Ground-state energy in 3 dimensions of jellium with the Coulomb repulsion 1/r

Identical classical particles lie in 3 dimensions at mean density 1, with the pair energy v(r) = 1/r. A uniform neutralizing background removes the k = 0 Fourier component. Bound e₀, the infimum of the energy per particle e over all periodic configurations, with any cell and any number of particles in it.

Bounds are rounded outwards (lower ones down, upper ones up). Gaps come from the printed bounds, and shares of the slack are rounded so that they add up.

The potential is a mixture of Gaussians, v = ∫ exp(−τr²) dμ with dμ = τ^(−1/2) dτ/√π. Each is positive and has a positive transform, so it contributes at least the larger of 0 and [(π/τ)^(3/2) − 1]/2, before the background is subtracted. So split v at τ = π into the narrow part s = erfc(√π r)/r and the wide part w, with ŵ(k) = ∫₀^π (π/τ)^(3/2) exp(−π²k²/τ) dμ = exp(−πk²)/(πk²). Poisson summation gives
e = b + ½ Σ n s(r) + ½ Σ m ŵ(k),
where n is the mean number of partners at distance r, m ≥ 0 is the Bragg intensity at |k| > 0 (1 for each reciprocal vector of a lattice), and transforms use exp(−2πik·x). Both sums are nonnegative, as in Onsager's argument, so e₀ ≥ b = [−ŝ(0) − w(0)]/2 = (−1 − 2)/2 = −3/2. Here v obeys Newton's theorem, so charges can be smeared over balls of unit volume instead. Their radius is a = 0.62035, and Lieb and Narnhofer's bound is −(9/10)/a ≥ −1.45080.

Crystals, with both sums taken over all shells and their tails bounded:
crystal | first two r (n) | ½ Σ n s | first two k (m) | ½ Σ m ŵ | e, at most
bcc | 1.091 (8), 1.26 (6) | 0.02667 | 1.122 (12), 1.587 (6) | 0.02910 | −1.44423
fcc | 1.122 (12), 1.587 (6) | 0.02633 | 1.091 (8), 1.26 (6) | 0.02953 | −1.44414
ideal hcp | 1.122 (12), 1.587 (6) | 0.02633 | 1.029 (1.5), 1.091 (2) | 0.02959 | −1.44408
A15 | 1 (1.5), 1.118 (6) | 0.02802 | 1 (1.5), 1.118 (6) | 0.03112 | −1.44086
simple cubic | 1 (6), 1.414 (12) | 0.038267 | 1 (6), 1.414 (12) | 0.043085 | −1.41864
diamond | 0.866 (4), 1.414 (12) | 0.0709414 | 0.866 (4), 1.414 (12) | 0.0823591 | −1.34669

The sums can't both be small. For any radial Schwartz function g, Σ n g(r) − Σ m ĝ(k) = ĝ(0) − g(0), so g ≤ s and ĝ ≥ −ŵ give Cohn and Kumar's bound e₀ ≥ b + [ĝ(0) − g(0)]/2. One shell, the same in r and k, satisfies this identity for every cubic in x = πr² times e⁻ˣ if 8x² − 42x + 35 = 0 and n = m = eˣ/((4/3)x − 1). The larger root is x = 4.211, so r = 1.1578 and n = 14.61. A cubic can thus gain at most (14.61/2)(0.003202 + 0.003522), which rounds up to 0.0492. With x = πr² and y = πk², the transform takes x, x², x³ times e⁻ˣ to 1.5 − y, 3.75 − 5y + y², 13.125 − 26.25y + 10.5y² − y³ times e⁻ʸ. So
g = (−0.06518 + 0.02647x + 0.04509x² − 0.008445x³) e⁻ˣ has
ĝ = (0.032771875 − 0.03023875y − 0.0435825y² + 0.008445y³) e⁻ʸ.
Interval arithmetic proves both inequalities for this pair, which gains 0.0489759375: e₀ ≥ −1.4511.

Optimized polynomials, verified in the same way. Gaps are relative to the correlation energy, 1.444, by which the upper bound undercuts the 0 of uncorrelated particles. The shells (uncertified) are the first with a weight over 0.001 in the relaxed optimum, the cheapest n, m ≥ 0 that obey Poisson's formula to that degree. No configuration need have them.
degree | r (n) | k (m) | lower bound | gap | seconds
3 | 1.158 (14.6) | 1.158 (14.6) | −1.45089 | 0.46% | 0.06
7 | 1.144 (13.5), 1.918 (33.5) | 1.144 (13.5), 1.918 (33.5) | −1.44839 | 0.29% | 0.09
11 | 1.142 (13.4), 1.886 (27.8) | 1.142 (13.4), 1.886 (27.8) | −1.44819 | 0.27% | 0.1
19 | 1.142 (13.4), 1.871 (25) | 1.142 (13.4), 1.871 (25) | −1.44811 | 0.27% | 0.1
31 | 1.142 (13.4), 1.871 (24.9) | 1.142 (13.4), 1.871 (24.9) | −1.44811 | 0.27% | 0.2
So −1.44811 ≤ e₀ ≤ −1.44423.

On the bcc crystal, the slack n (s − g)/2 or m (ŵ + ĝ)/2 of the last g is shared as 26.2% at r = 1.091, 37.9% at r = 1.26, 2.5% at r = 1.782, 5.1% at k = 1.122, 25.3% at k = 1.587, 1.0% at k = 1.944 and 2.0% farther out.

With the g of degree 31, Σ n (s − g) is at most twice the gap of 0.00388 in any configuration at least as good as the best crystal here. For r ≤ 0.9, s − g ≥ 0.013, so a particle averages at most 0.60 partners there, where an ideal gas has 3.1.